A Delsarte–Yudin test of the axes through an extended cyclic code of length 7 and dimension 4 over GF(2) as a ground state of 1/r⁴ on ℝP⁶

N = 16 undirected axes in ℝ⁷ act as classical particles. Two at an angle θ have the distance r = sin θ. The energy E sums 1/r⁴ over all 120 pairs, and E₀ is its minimum. The candidate is the axes through the sequences of length 6 over GF(2) that obey the linear recurrence with characteristic polynomial z⁴ + z³ + z + 1, each followed by its sum, with each symbol replaced by ±1 and the whole vector normalized.

Bounds are rounded outwards (lower ones down, upper ones up). Unlike other decimals, differences from a bound (also as percentages) use its printed value.

Words that differ in w places have the inner product 1 − (2/7)w. The code is linear, and listing it gives each word's partners as 3 at w = 2, 11 at w = 4, 1 at w = 6. For axes these inner products are squared.

With t = cos²θ, a pair has f(t) = 1/(1 − t)². The zonal polynomials of ℝP⁶ are P₁ = (7t − 1)/6, P₂ = (33t² − 18t + 1)/16, P₃ = (143t³ − 143t² + 33t − 1)/32, P₄ = (4199t⁴ − 6188t³ + 2730t² − 364t + 7)/384, P₅ = (7429t⁵ − 14535t⁴ + 9690t³ − 2550t² + 225t − 3)/256, … Decimals are calculated from unrounded values, and then rounded.
t | partners n | f | P₁ | P₂ | P₃ | P₄ | P₅
1/49 | 11 | 2401/2304 | −1/7 | 97/2401 | −1415/117649 | 9857/5764801 | 0.0023814
9/49 | 3 | 2401/1600 | 1/21 | −179/2401 | 4129/117649 | −0.0034437 | −0.010338
25/49 | 1 | 2401/576 | 3/7 | 61/2401 | −8807/117649 | −0.014003 | 0.026865
So E/N = ½ Σ n f = 386561/38400. The candidate's structure factors S_k = 1 + Σ n P_k are S₁ = 0, S₂ = 2992/2401, S₃ = 105664/117649, S₄ = 818992/823543, S₅ = 1.0220, so it's a 1-design. Any configuration's S_k are sums of squares, and for h = Σ c_k P_k,
2E/N = 16c₀ − h(1) + Σ n (f − h) + Σ_(k≥1) c_k S_k.
A bound needs h ≤ f and c₁, c₂, … ≥ 0.

Interpolating f at its own 1/49, 1/49, 9/49, 9/49, 25/49, 25/49 gives Newton coefficients 2401/2304, 117649/55296, 4.1701, 7.0241, 20.859, 55.897, and h = 1.7055 + 7.3051 P₁ + 12.739 P₂ + 12.586 P₃ + 7.2144 P₄ + 1.9262 P₅. It proves E₀/N ≥ −8.10, and misses the candidate by (c₂S₂ + c₃S₃ + c₄S₄ + c₅S₅)/2 ≈ 18.2.

With S₁ = 0 the 15 partners have the mean t = 3/35, so Jensen's inequality suggests a tangent there. At t = 3/35, f = 1225/1024 and f′ = 42875/16384, so the tangent is h = 11025/8192 + (18375/8192) P₁. The slack f − h = (1225/16384)(t − 3/35)²(51 − 35t)/(1 − t)² is nonnegative on [0, 1). Hence E₀/N ≥ (16c₀ − h(1))/2 = (16 × 11025/8192 − 3675/1024)/2, and
8.97 ≤ E₀/N ≤ 10.07.

These bounds differ by 1.10, which is 28% of the 4.00 saved over random positions. Of the slack, 8.4% comes from t = 1/49, 6.6% from t = 9/49 and 85.0% from t = 25/49. The candidate is not a ground state: numerical descent reaches a verified E/N ≤ 9.02, which is below the candidate's E/N by 1.05, or 95% of the gap. So 8.97 ≤ E₀/N ≤ 9.02.